Ground-state bootstrap of three coupled Kerr oscillators with one-photon driving

Bosonic modes a, b and c have, with no cut-off on the number of quanta,
  H = a†²a² − (a† + a) + b†²b² − (b† + b) + c†²c² − (c† + c) + 0.5a†b†ab + 0.5a†c†ac.
Bound its lowest eigenvalue E₀ on both sides.

Bounds, including derived ones, are rounded outwards (lower ones down, upper ones up). Widths and growth factors come from the printed numbers, and keep two significant digits.

Means are taken in a ground state, averaged over (b, c) → (c, b) and complex conjugation, so they are real. The equations of motion are
  [a, H] = 2a†a² + 0.5b†ab + 0.5c†ac − 1
  [b, H] = 0.5a†ab + 2b†b² − 1
  [c, H] = 0.5a†ac + 2c†c² − 1
Stationarity, ⟨[O, H]⟩ = 0, gives
  O = a: 2⟨a†a²⟩ + 0.5⟨b†ab⟩ + 0.5⟨c†ac⟩ − 1 = 0
  O = b: 0.5⟨a†ab⟩ + 2⟨b†b²⟩ − 1 = 0
  O = a²: 4⟨a†a³⟩ + ⟨b†a²b⟩ + ⟨c†a²c⟩ + 2⟨a²⟩ − 2⟨a⟩ = 0
  O = a†b: −1.5⟨a†b†a²⟩ + 1.5⟨b†²ab⟩ − 0.5⟨b†c†ac⟩ − ⟨a⟩ + ⟨b⟩ = 0
  O = ab: 2.5⟨a†a²b⟩ + 2.5⟨b†ab²⟩ + 0.5⟨c†abc⟩ + 0.5⟨ab⟩ − ⟨a⟩ − ⟨b⟩ = 0
No operator lowers the ground energy, so ⟨O†[H, O]⟩ ≥ 0:
  O = a: −2⟨a†²a²⟩ − 0.5⟨a†b†ab⟩ − 0.5⟨a†c†ac⟩ + ⟨a⟩ ≥ 0
  O = a†: 2⟨a†²a²⟩ + 0.5⟨a†b†ab⟩ + 0.5⟨a†c†ac⟩ + 4⟨a†a⟩ + 0.5⟨b†b⟩ + 0.5⟨c†c⟩ − ⟨a⟩ ≥ 0
  O = b: −0.5⟨a†b†ab⟩ − 2⟨b†²b²⟩ + ⟨b⟩ ≥ 0
  O = b†: 0.5⟨a†b†ab⟩ + 2⟨b†²b²⟩ + 0.5⟨a†a⟩ + 4⟨b†b⟩ − ⟨b⟩ ≥ 0
  O = a†a: ⟨a⟩ ≥ 0
  O = a†b: 1.5⟨a†²b†a²b⟩ − 1.5⟨a†b†²ab²⟩ + 0.5⟨a†b†c†abc⟩ + 3⟨a†b†ab⟩ − 1.5⟨b†²b²⟩ + 0.5⟨b†c†bc⟩ + ⟨a†ab⟩ − ⟨b†ab⟩ + ⟨b⟩ ≥ 0

By themselves, squares O†O with O above degree 2 add nothing, since their leading terms can't cancel. They count in the rows that impose both ⟨O†O⟩ ≥ 0 and ⟨O†[H, O]⟩ ≥ 0. The table has the least and greatest ⟨H⟩ that the constraints allow, for all O up to a degree, from exactly checked semidefinite duals. The width between them is relative to 0.411, the best upper bound's gain over the best coherent state, whose energy is about −3.253.

constraints | free moments | lower | upper | width | seconds
squares only | 64 | −3.66412 | none | — | 0.08
both, degree 2 | 110 | −3.66412 | −3.527 | 0.33 | 0.4
both, degree 3 | 410 | −3.663761067 | −3.66376042 | 1.6×10⁻⁶ | 36

A trial state with 18 oscillator states a mode gives E₀ ≤ −3.663760982. With constraints left out at degree 3, each bound's distance from the opposite end of the best interval, [−3.663761067, −3.663760982], grows by the factor in brackets:

restriction | lower | upper
O above degree 2 only annihilates | −3.66404 (×3300) | −3.6620 (×2700)
O above degree 2 has at most one creation operator | −3.6637691 (×96) | −3.66321 (×850)
no O above degree 2 mixes modes | −3.66403 (×3200) | −3.629 (×54000)
⟨O†[H, O]⟩ ≥ 0 only to degree 2, stationarity kept | −3.66376125 (×3.2) | −3.66332 (×680)
⟨O†O⟩ only to degree 2 | −3.66404 (×3300) | −3.6624 (×2100)

With ⟨H⟩ at most the trial state's energy, the constraints bound other means, beside uncertified values.

mean of | certified at degree 3 | an optimum with squares only
a†a | [0.53800, 0.53801] | 0.54
b†b | [0.72971, 0.72973] | 0.73
a†²a² | [0.12657, 0.12658] | 0.13
a† + a | [1.39959, 1.39960] | 1.40
a†² + a² | [0.63346, 0.63347] | 0.63
a†b + b†a | [1.16624, 1.16626] | 1.17
a†b† + ab | [1.02587, 1.02588] | 1.03
a†b†ab | [0.35053, 0.35055] | 0.35

The best coherent state, rounded to a = 0.7, b = 0.7 and c = 0.7, gives E₀ ≤ −3.239. The ratio ⟨a†²a²⟩/⟨a†a⟩² is in [0.4372, 0.4374], so the number distribution is narrower than Poisson's. The variance of a + a† is in [0.7505, 0.7507], below the vacuum's 1. The covariance of a†a and b†b is negative, in [−0.04208, −0.04203].